Blume–Emery–Griffiths model on the spinel cation lattice, with J₁, J₂, J₄, K₁ and D

The infinite spinel cation lattice has sites (1,1,−3), (3,−1,−1) of type A and (0,0,0), (2,2,0), (2,0,2), (0,2,2) of type B, repeated with periods (4,4,0), (4,0,4) and (0,4,4), with metric R² = x² + y² + z². Each site has a spin S = 0 or ±1, and H = Σ J SᵢSⱼ + Σ K Sᵢ²Sⱼ² + Σ D Sᵢ², counting each pair once, with couplings labelled by symmetry class.

class | R² | example | pairs per site
1 | 8 | (0,0,0) to (2,2,0), B–B | 2
2 | 11 | (−3,1,1) to (0,0,0), A–B | 4
4 | 24 | (0,0,0) to (4,−2,2), B–B | 4

Bound the ground-state energy per site, E₀, for (J₁, J₂, J₄, K₁, D) = (3, 1, −1, −2, 8), (4, −3, −1, 2, 4), (8, 7, −5, 6, 16) and (5, 1, −4, 5, 6).

With spatial averages Q = ⟨S²⟩, C = ⟨SᵢSⱼ⟩ and X = ⟨Sᵢ²Sⱼ²⟩, the energy per site is E = 2J₁C₁ + 4J₂C₂ + 4J₄C₄ + 2K₁X₁ + (1/3)DQ_A + (2/3)DQ_B. An inequality that holds in every state of a small cluster can be averaged over all the cluster's symmetry images. That makes it a linear constraint on these moments in any configuration, periodic or not. Below, a, b, c, … are the values on a cluster's sites, in order, and brackets give the classes of their pairs. Each step adds a constraint that the last optimum violates, and minimizes E again. The steps were picked from a wider search, with the final certificate known.

For (3, 1, −1, −2, 8), E = (8/3)Q_A + (16/3)Q_B + 6C₁ + 4C₂ − 4C₄ − 4X₁. Term by term, E ≥ −18 at the moments (Q_A, Q_B, C₁, C₂, C₄, X₁) = (0, 0, −1, −1, 1, 1).
On the pair a (0,0,0), b (4,−2,2) [types BB; in class 4], the integer N = b−a has ⟨N⟩ = 0 and ⟨N²⟩ = 2Q_B − 2C₄, so N(N−1) ≥ 0 gives L₁ = Q_B − C₄ ≥ 0. It was −1 at the last optimum; now linear programming gives E ≥ −14 at (0, 0, −1, −1, 0, 1).
On (0,0,0), (−3,1,1) [types BA; in class 2], b² + ab ≥ 0 in all 3² states, so L₂ = Q_A + C₂ ≥ 0. It was −1; now E ≥ −34/3 at (1, 0, −1, −1, 0, 1).
On (0,0,0), (2,2,0) [types BB; in class 1], a² + b² − 2a²b² ≥ 0 in all 3² states, so L₃ = Q_B − X₁ ≥ 0. It was −1; now E ≥ −10 at (1, 1, −1, −1, 1, 1).
On the triangle a (0,0,0), b (2,2,0), c (4,−2,2) [types BBB; ab in class 1; ac, bc in 4], (a+b−2c)(a+b−2c−1) ≥ 0 gives L₄ = 3Q_B + C₁ − 4C₄ ≥ 0. It was −2; now E ≥ −8 at (1, 1, −1, −1, 1/2, 1).
On (0,0,0), (2,2,0), (2,0,2) [types BBB; all pairs in class 1], 2a² + 2b² + 2c² + 3ab + 3ac + 3bc − a²b² − a²c² − b²c² ≥ 0 in all 3³ states, so L₅ = 2Q_B + 3C₁ − X₁ ≥ 0. It was −2; now E ≥ −14/3 at (1, 1, −1/3, −1, 2/3, 1).
On the sites of L₄, a² + b² + ab − ac − bc − a²b² ≥ 0 in all 3³ states, so L₆ = 2Q_B + C₁ − 2C₄ − X₁ ≥ 0. It was −2/3; now E ≥ −10/3 at (1, 1, −1/3, −1, 1/3, 1).
On (0,0,0), (−3,1,1), (0,2,2) [types BAB; ac in 1; ab, bc in 2], a² + c² + ab + ac + bc − a²c² ≥ 0 in all 3³ states, so L₇ = 2Q_B + C₁ + 2C₂ − X₁ ≥ 0. It was −4/3; now E ≥ −22/9 at (1/3, 1, −1/3, −1/3, 1/3, 1).
On the tetrahedron a (3,−1,−1), b (0,0,0), c (2,2,0), d (2,0,2) [types ABBB], add these lines, whose means follow the arrows:
  6a² → 6Q_A
  2(b² + c² + d²) → 6Q_B
  3(bc + bd + cd) → 9C₁
  6(ab + ac + ad) → 18C₂
  −(b²c² + b²d² + c²d²) → −3X₁
Over 3⁴ states the least sum is 0, so L₈ = 2Q_A + 2Q_B + 3C₁ + 6C₂ − X₁ ≥ 0. It was −4/3; now E ≥ −2 at (0, 1, −1/3, 0, 1/3, 1).
The certificate is E + 2 = (2/3)L₅ + 2L₆ + (2/3)L₈ + (4/3)Q_A + (4/3)(1 − Q_B) + (2/3)(1 − X₁), in which no term is negative. From above, a search of periodic cells suggests S = −1 where 2x + y ≡ 0, 2 mod 8; S = +1 for 4, 6; otherwise S = 0 (12-site cell). Per cell SᵢSⱼ sums to −8 over 24, 0 over 48 and 16 over 48 pairs, which matches the optimum, so E₀ = −2.
Relative to the ordering energy (a uniformly random configuration’s energy minus this one’s), 32/9 + 2 = 50/9, the gap went 288%, 216%, 168%, 144%, 108%, 48%, 24%, 8.0%, 0, and dropping one constraint reopens it to 24% (L₅), 24% (L₆) or 8.0% (L₈). For general couplings the multipliers are (2J₁ − 2J₂ + 2J₄)/3 on L₅, −2J₄ on L₆, 2J₂/3 on L₈, (D − 4J₂)/3 on Q_A, (4J₁ − 8J₄ − 2D)/3 on (1 − Q_B) and (4J₄ − 2J₁ − 6K₁)/3 on (1 − X₁). Varying K₁ alone, the proof holds for K₁ ≤ −5/3.

For (4, −3, −1, 2, 4), E = (4/3)Q_A + (8/3)Q_B + 8C₁ − 12C₂ − 4C₄ + 4X₁. With L₁ to L₈, E ≥ −17 at (0, 1, −2/3, 1, 7/12, 0).
On the sites of L₃, ab + a²b² ≥ 0 in all 3² states, so L₉ = C₁ + X₁ ≥ 0. It was −2/3; now E ≥ −40/3 at (0, 1, −1/2, 1, 1/2, 1/2).
On the sites of L₂, b² − ab ≥ 0 in all 3² states, so L₁₀ = Q_A − C₂ ≥ 0. It was −1; now E ≥ −12 at (1, 1, −1/2, 1, 1/2, 1/2).
On the sites of L₇, a² + c² − ab + ac − bc − a²c² ≥ 0 in all 3³ states, so L₁₁ = 2Q_B + C₁ − 2C₂ − X₁ ≥ 0. It was −1; now E ≥ −11 at (1, 1, 0, 1, 3/4, 0).
On the sites of L₈, add:
  −(b² + c² + d²) → −3Q_B
  bc + bd + cd → 3C₁
  −(ab + ac + ad) → −3C₂
  b²c² + b²d² + c²d² → 3X₁
Over 3⁴ states the least sum is −2, so L₁₂ = 2 − 3Q_B + 3C₁ − 3C₂ + 3X₁ ≥ 0. It was −4; now E ≥ −116/27 at (1, 5/9, 8/9, 1, 5/9, 0).
On the sites of L₈, add:
  2a² → 2Q_A
  bc + bd + cd → 3C₁
  −2(ab + ac + ad) → −6C₂
  b²c² + b²d² + c²d² → 3X₁
Over 3⁴ states the least sum is 0, so L₁₃ = 2Q_A + 3C₁ − 6C₂ + 3X₁ ≥ 0. It was −4/3; now E ≥ −11/3 at (1, 1, 2/3, 1, 11/12, 2/3).
On the tetrahedron a (3,−1,−1), b (0,0,0), c (2,2,0), d (4,−2,2) [types ABBB; bc in 1; ab, ac, ad in 2; bd, cd in 4], b² + c² + d² − ab − ac + ad + 2bc − 2bd − 2cd ≥ 0 in all 3⁴ states, so L₁₄ = 3Q_B + 2C₁ − C₂ − 4C₄ ≥ 0. It was −1/3; now E ≥ −10/3 at (1, 1, 2/3, 1, 5/6, 2/3).
On the regular tetrahedron a (0,0,0), b (2,2,0), c (2,0,2), d (0,2,2) [types BBBB], add:
  −2(a² + b² + c² + d²) → −8Q_B
  a²b² + a²c² + a²d² + b²c² + b²d² + c²d² → 6X₁
Over 3⁴ states the least sum is −3, so L₁₅ = 3 − 8Q_B + 6X₁ ≥ 0. It was −1; now E ≥ −8/3 at (5/8, 7/8, 1/6, 5/8, 7/12, 2/3).
The certificate is E + 8/3 = 3L₁₁ + (1/3)L₁₂ + (2/3)L₁₃ + L₁₄ + (2/3)L₁₅. Take S = 0 where 2x + y ≡ 0, 6 mod 8; otherwise S = +1 (12-site cell). Per cell SᵢSⱼ sums to 4 over 24, 24 over 48 and 16 over 48 pairs, and the moments are (1, 1/2, 1/6, 1/2, 1/3, 1/6), so E₀ = −8/3.
Relative to the ordering energy, 40/9 + 8/3 = 64/9, the gap went 202%, 150%, 131%, 117%, 23%, 14%, 9.4%, 0, and dropping one constraint reopens it to 19% (L₁₁), 3.6% (L₁₂), 13% (L₁₃), 5.6% (L₁₄) or 9.4% (L₁₅). The simpler choice of S = 0 where x ≡ 0 mod 4; otherwise S = −1 (6-site cell) has moments (1, 1/2, 1/6, 1/2, 1/6, 1/6), so the certificate's nonzero term is L₁₄ = 2/3, and it lies 2/3 above the lower bound.

For (8, 7, −5, 6, 16), E = (16/3)Q_A + (32/3)Q_B + 16C₁ + 28C₂ − 20C₄ + 12X₁. With L₁ to L₁₅, E ≥ −37/4 at (3/4, 3/8, 3/8, −9/16, 3/8, 0).
On the sites of L₇, 2b² + 2ab + ac + 2bc + a²c² ≥ 0 in all 3³ states, so L₁₆ = 2Q_A + C₁ + 4C₂ + X₁ ≥ 0. It was −3/8; now E ≥ −33/4 at (15/16, 3/8, 3/8, −9/16, 3/8, 0).
On the sites of L₄, 2c² + ab − 2ac − 2bc + a²b² ≥ 0 in all 3³ states, so L₁₇ = 2Q_B + C₁ − 4C₄ + X₁ ≥ 0. It was −3/8; now E ≥ −77/12 at (1, 3/8, 1/2, −5/8, 5/16, 0).
On the sites of L₂, a² + ab ≥ 0 in all 3² states, so L₁₈ = Q_B + C₂ ≥ 0. It was −1/4; now E ≥ −25/4 at (3/4, 3/8, 0, −3/8, 3/16, 0).
On a (3,−1,−1), b (0,0,0), c (2,2,0), d (2,0,2), e (0,2,2) [types ABBBB], add:
  2a² → 2Q_A
  −2(b² + c² + d²) − 4e² → −10Q_B
  bc + bd + cd → 3C₁
  2(ab + ac + ad) → 6C₂
  2(b²e² + c²e² + d²e²) + b²c² + b²d² + c²d² → 9X₁
Over 3⁵ states the least sum is −4, so L₁₉ = 4 + 2Q_A − 10Q_B + 3C₁ + 6C₂ + 9X₁ ≥ 0. It was −1/2; now E ≥ −37/6 at (1, 3/4, 1/2, −3/4, 5/8, 1/2).
The certificate is E + 37/6 = 3L₇ + (5/2)L₈ + (11/6)L₁₅ + 5L₁₇ + 6L₁₈ + (1/6)L₁₉. Take S = 0 at (2,4,−2), (0,0,0), (4,−2,2), (−2,2,4); S = +1 at (3,−1,−1), (−1,3,−1), (5,1,1), (1,5,1), (−1,−1,3), (3,3,3), (1,1,5), (5,5,5); otherwise S = −1, with periods (8,0,0), (0,8,0), (0,0,8) (24-site cell). Per cell SᵢSⱼ sums to 24 over 48, −72 over 96 and 60 over 96 pairs, which matches the optimum, so E₀ = −37/6.
Relative to the ordering energy, 16 + 37/6 = 133/6, the gap went 14%, 9.4%, 1.1%, 0.38%, 0, and dropping one constraint reopens it to 0.21% (L₇), 5.6% (L₁₇), 1.1% (L₁₈) or 0.38% (L₁₉). Dropping just L₈ or L₁₅ costs nothing. For general couplings the multipliers are (4J₁ + 2J₄ − D)/2 on L₇, (6J₂ − 4J₁ − 7J₄ − 4K₁ − D)/2 on L₈, (30J₂ − 18J₁ − 33J₄ − 18K₁ − 7D)/6 on L₁₅, −J₄ on L₁₇, 4J₂ − 4J₁ − 2J₄ on L₁₈ and (12J₁ − 18J₂ + 21J₄ + 12K₁ + 4D)/6 on L₁₉. Varying K₁ alone, the proof holds for 71/12 ≤ K₁ ≤ 119/18.

For (5, 1, −4, 5, 6), E = 2Q_A + 4Q_B + 10C₁ + 4C₂ − 16C₄ + 10X₁. With L₁ to L₁₉, E ≥ −16/7 at (0, 4/7, −2/7, 0, 2/7, 2/7).
On a (4,0,−4), b (6,0,−2), c (4,2,−2), d (4,−4,0), e (6,−2,0), f (0,0,0), g (2,2,0), k (4,−2,2), l (2,0,2) [types BBBBBBBBB], add:
  4(a² + b² + c² + d² + e² + f² + g² + k² + l²) → 36Q_B
  7(ab + ac + de + dk + fg + fl) + 4(bc + ek + gl) − 8(be + cg + kl) → 30C₁
  −4(bg + bk + ce + cl + el + gk) − 7(ae + ag + bd + cf + dl + fk) → −66C₄
  4(bl + ck + eg) − 4(ad + af + df) → 0, in a further class 6′, with R² = 32
Over 3⁹ states the least sum is 0, so L₂₀ = 6Q_B + 5C₁ − 11C₄ ≥ 0. It was −8/7; now E ≥ −60/37 at (0, 15/37, −3/74, 0, 15/74, 3/74).
On the sites of L₁₅, add:
  −(a² + b² + c² + d²) → −4Q_B
  a²b² + a²c² + a²d² + b²c² + b²d² + c²d² → 6X₁
Over 3⁴ states the least sum is −1, so L₂₁ = 1 − 4Q_B + 6X₁ ≥ 0. It was −14/37; now E ≥ −20/17 at (0, 5/17, −1/34, 0, 5/34, 1/34).
On the sites of L₂₀, add:
  4(a² + d² + f²) + 3(b² + c² + e² + g² + k² + l²) → 30Q_B
  6(ab + ac + de + dk + fg + fl) + 3(bc + ek + gl) − 6(be + cg + kl) → 27C₁
  −3(bg + bk + ce + cl + el + gk) − 7(ae + ag + bd + cf + dl + fk) → −60C₄
  a²b² + a²c² + b²c² + d²e² + d²k² + e²k² + f²g² + f²l² + g²l² → 9X₁
  4(bl + ck + eg) − 4(ad + af + df) → 0, in class 6′
Over 3⁹ states the least sum is 0, so L₂₂ = 10Q_B + 9C₁ − 20C₄ + 3X₁ ≥ 0. It was −3/17; now E ≥ −22/19 at (0, 17/38, −5/38, 0, 7/38, 5/38).
The certificate is E + 22/19 = (33/19)L₉ + L₁₆ + (24/19)L₂₀ + (22/19)L₂₁ + (2/19)L₂₂. Take S = +1 at (2,4,−2), (0,0,0), (4,−2,2), (−2,2,4); otherwise S = 0, with periods (8,0,0), (0,8,0), (0,0,8) (24-site cell). Per cell SᵢSⱼ sums to 0 over 48, 0 over 96 and 12 over 96 pairs, and the moments are (0, 1/4, 0, 0, 1/8, 0), so −22/19 ≤ E₀ ≤ −1. The gap, (24/19)·(1/8) = 3/19, comes from L₂₀ = 1/8. The search did not close it.
Relative to the ordering energy, 76/9 + 1 = 85/9, the gap went 14%, 6.6%, 1.9%, 1.7%, and dropping one constraint widens it to 4.0% (L₉), 3.6% (L₁₆), 2.1% (L₂₀), 5.3% (L₂₁) or 1.9% (L₂₂). The simpler choice of S = −1 where x − z ≡ 2 mod 8; S = +1 for 6; otherwise S = 0 (12-site cell) has moments (0, 1/2, −1/6, 0, 1/6, 1/6), so the certificate's nonzero terms are L₂₀ = 1/3 and L₂₂ = 2/3, and it lies (24/19)·(1/3) + (2/19)·(2/3) = 28/57 above the lower bound.

The searches whose results were kept took 1 s.